Free energy of the Ising antiferromagnet on the edge-decorated cubic lattice with two types of bond

The infinite edge-decorated cubic lattice has sites A, B, C and D in each cell (x,y,z). With a bare letter meaning cell 0, the bonds of type 1 are the translates of A–C, A–C(0,0,−1), B–C, B–C(−1,0,0) and C–D; those of type 2 are the translates of C–D(0,−1,0). Each site has a spin + or −, and δᵢⱼ is 1 for equal spins and 0 otherwise. The Boltzmann weight has a factor (5/6)^δᵢⱼ for each bond of type 1 and (1/8)^δᵢⱼ for each bond of type 2. Up to a shift of the energy's zero, that is H = −ΣJσᵢσⱼ with βJ₁ = −0.091 and βJ₂ = −1.040. Z sums these weights on a box of N sites with free boundaries. Bound p = lim (ln Z)/N, which is −βf per site.

Bounds are rounded outwards (lower ones down, upper ones up), and the gaps between them come from the printed numbers.

Give the states +, − independent probabilities (4/9, 5/9) on A and B; (4/5, 1/5) on C; (1/5, 4/5) on D. By Gibbs–Bogoliubov, p is at least any state's entropy plus its mean log weight, here 0.5937 + (41/75) ln(5/6) + (2/25) ln(1/8), so p ≥ 0.3276.

Order the sites by z, then y, then x, then letter, and write the weight as a product of one factor W per site, which depends on that site and on a few earlier ones, its shield. Summing over the last site turns its W into a number R(shield), and so on backwards, so each site multiplies Z by between min R and max R. Moving a positive factor from some sites in one W to their translates in another leaves p unchanged, and can make R more even. Each site is numbered 0, and its shield 1, 2, … is the first k of its list, but always includes those before the semicolon, with which it interacts.
A: C(0,0,−1); D(0,−1,0), C(−1,0,0), D(1,−1,0), C(0,1,−1), D(−1,0,0), C(0,2,−1), C(1,0,−1), D(2,−1,0), C(1,1,−1)
B: C(−1,0,0); D(0,−1,0), A, D(1,−1,0), C(0,1,−1), D(−1,0,0), C(0,2,−1), C(1,0,−1), D(2,−1,0), C(1,1,−1)
C: B, A, D(0,−1,0); D(1,−1,0), C(0,1,−1), D(−1,0,0), C(0,2,−1), C(1,0,−1), D(2,−1,0), C(1,1,−1)
D: C; C(0,1,−1), D(−1,0,0), C(0,2,−1), D(1,−1,0), C(1,1,−1), C(0,3,−1), C(−1,1,−1), D(−2,0,0), C(1,2,−1)
Shield states are listed up to reversing all spins.

With nothing moved, only the sites that interact with site 0 matter.
A: W = (5/6)^δ₀₁, and R = 5/6 + 1 = 11/6 always.
B: W = (5/6)^δ₀₁, and R = 5/6 + 1 = 11/6 always.
C: W = (5/6)^(δ₀₁ + δ₀₂) · (1/8)^δ₀₃, so R(+++) = 25/288 + 1 = 313/288, R(++−) = 25/36 + 1/8 = 59/72, R(+−+) = R(+−−) = 5/48 + 5/6 = 15/16.
D: W = (5/6)^δ₀₁, and R = 5/6 + 1 = 11/6 always.
Hence 11/6 × 11/6 × 59/72 × 11/6 ≤ e^(4p) ≤ 11/6 × 11/6 × 313/288 × 11/6, and 0.404 ≤ p ≤ 0.476.

At k = 2, move factors from 1,2 of A to 2,0 of D; 2,3 of C to 0,2 of A and 1,3 of C to 0,2 of B.
A: W = (5/6)^δ₀₁ · (77/76)^δ₁₂ · (38/33)^δ₀₂, so R(++) = 35/36 + 77/76 = 679/342, R(+−) = 5/6 + 38/33 = 131/66.
B: W = (5/6)^δ₀₁ · (38/33)^δ₀₂, so R(++) = 95/99 + 1 = 194/99, R(+−) = 5/6 + 38/33 = 131/66.
C: W = (5/6)^(δ₀₁ + δ₀₂) · (1/8)^δ₀₃ · (33/38)^(δ₁₃ + δ₂₃), so R(+++) = 0.06546 + 0.75416 = 0.81962, R(++−) = 0.69444 + 0.12500 = 0.81944, R(+−+) = R(+−−) = 0.09046 + 0.72368 = 0.81414.
D: W = (5/6)^δ₀₁ · (76/77)^δ₀₂, so R(++) = 190/231 + 1 = 421/231, R(+−) = 5/6 + 76/77 = 841/462.
Hence, rounding outwards, 131/66 × 194/99 × 0.81414 × 841/462 ≤ e^(4p) ≤ 679/342 × 131/66 × 0.81962 × 421/231, and 0.4379 ≤ p ≤ 0.4432.

At k = 3, move factors from 1,2 of A to 2,0 of D; 2,3 of C to 0,2 of A; 1,2 of C to 0,3 of B and 1,3 of C to 0,2 of B.
A: W = (5/6)^δ₀₁ · (77/76)^δ₁₂ · (38/33)^δ₀₂, so R(+++) = R(++−) = 35/36 + 77/76 = 679/342, R(+−+) = R(+−−) = 5/6 + 38/33 = 131/66.
B: W = (5/6)^δ₀₁ · (147/146)^δ₀₃ · (38/33)^δ₀₂, so R(+++) = 0.9662 + 1 = 1.9662, R(++−) = 0.9596 + 1.0068 = 1.9664, R(+−+) = 0.83904 + 1.15152 ≈ 1.9906, R(+−−) = 0.8333 + 1.1594 = 1.9927.
C: W = (5/6)^(δ₀₁ + δ₀₂) · (1/8)^δ₀₃ · (33/38)^(δ₁₃ + δ₂₃) · (146/147)^δ₁₂, so R(+++) = 0.06502 + 0.74902 = 0.81404, R(++−) = 0.68972 + 0.12415 = 0.81387, R(+−+) = R(+−−) = 0.09046 + 0.72368 = 0.81414.
D: W = (5/6)^δ₀₁ · (76/77)^δ₀₂, so R(+++) = R(++−) = 190/231 + 1 = 421/231, R(+−+) = R(+−−) = 5/6 + 76/77 = 841/462.
Hence, rounding outwards, 131/66 × 1.9661 × 0.81386 × 841/462 ≤ e^(4p) ≤ 679/342 × 1.9928 × 0.81415 × 421/231, and 0.4386 ≤ p ≤ 0.4425.

At k = 4, move factors from 1,2 of A to 2,0 of D; 1,2 of B to 0,4 of C; 2,3 of C to 0,2 of A; 1,3 of C to 0,2 of B and 3,4 of C to 3,0 of D.
A: W = (5/6)^δ₀₁ · (77/76)^δ₁₂ · (38/33)^δ₀₂, so R(+−++) = R(+−+−) = R(+−−+) = R(+−−−) = 5/6 + 38/33 = 131/66, and otherwise R = 679/342.
B: W = (5/6)^δ₀₁ · (80/79)^δ₁₂ · (38/33)^δ₀₂, so R(+−++) = R(+−+−) = R(+−−+) = R(+−−−) = 0.8333 + 1.1515 = 1.9848, and otherwise R = 1.9844.
C: W = (5/6)^(δ₀₁ + δ₀₂) · (1/8)^δ₀₃ · (79/80)^δ₀₄ · (33/38)^(δ₁₃ + δ₂₃) · (102/103)^δ₃₄, so R(++++) = 0.06402 + 0.74683 = 0.81085, R(+++−) = 0.06546 + 0.74473 = 0.81019, R(++−+) = 0.68576 + 0.12500 = 0.81076, R(++−−) = 0.68770 + 0.12224 = 0.80994, R(+−++) = R(+−−−) = 0.08846 + 0.71666 = 0.80512, R(+−+−) = R(+−−+) = 0.09046 + 0.71464 = 0.80510.
D: W = (5/6)^δ₀₁ · (76/77)^δ₀₂ · (103/102)^δ₀₃, so R(++++) = R(+++−) = 0.8306 + 1 = 1.8306, R(++−+) = R(++−−) = 0.8225 + 1.0098 = 1.8323, R(+−++) = R(+−+−) = 0.8415 + 0.9870 = 1.8285, R(+−−+) = R(+−−−) = 0.8333 + 0.9967 = 1.8300.
Hence, rounding outwards, 131/66 × 1.9844 × 0.80509 × 1.8285 ≤ e^(4p) ≤ 679/342 × 1.9849 × 0.81086 × 1.8324, and 0.4393 ≤ p ≤ 0.4419.

Next, arbitrary moved factors are optimized for each side separately, the lower one by a local search. The upper bound is then the Markov entropy decomposition, which replaces the entropy per site by that of a site given its shield. Gaps are relative to Δ = p − 0.3193, the gain over uniformly random states, which is 0.121 at the midpoint of the best bounds.
k | shield states | p ≥ | p ≤ | gap/Δ | time
1 | 7 | 0.408 | 0.476 | 56% | 0.09 s
2 | 10 | 0.4380 | 0.4431 | 4.2% | 0.1 s
3 | 16 | 0.4388 | 0.4423 | 2.9% | 0.1 s
4 | 32 | 0.44028 | 0.44083 | 0.45% | 0.1 s
6 | 128 | 0.440523 | 0.440570 | 0.039% | 0.2 s
8 | 512 | 0.440534 | 0.440552 | 0.015% | 0.8 s
10 | 2,048 | 0.4405394 | 0.4405448 | 0.0045% | 21 s

The Bethe approximation, 0.4405419, is not excluded by the bounds. At k = 8, the upper bound is 0.476 with nothing moved, no better with one-site factors, 0.440559 with pairs, no better with triples and 0.440552 with four-site factors, as with all factors.

The local distribution that attains the k = 10 upper bound has, uncertified, ⟨δᵢⱼ⟩ = 0.454 on type 1 and ⟨δᵢⱼ⟩ = 0.111 on type 2, against 0.437 and 0.320 in the product state. With the weight (1/8)^(δᵢⱼ) changed to w^(δᵢⱼ), the bounds on p are these.
w | product state ≥ | k = 8 ≥ | k = 8 ≤
1/15 | 0.294 | 0.427224 | 0.427240
1/10 | 0.312 | 0.434917 | 0.434934
1/8 | 0.327 | 0.440534 | 0.440552
1/6 | 0.355 | 0.449626 | 0.449644
1/5 | 0.378 | 0.456668 | 0.456687
1/3 | 0.441 | 0.483009 | 0.483026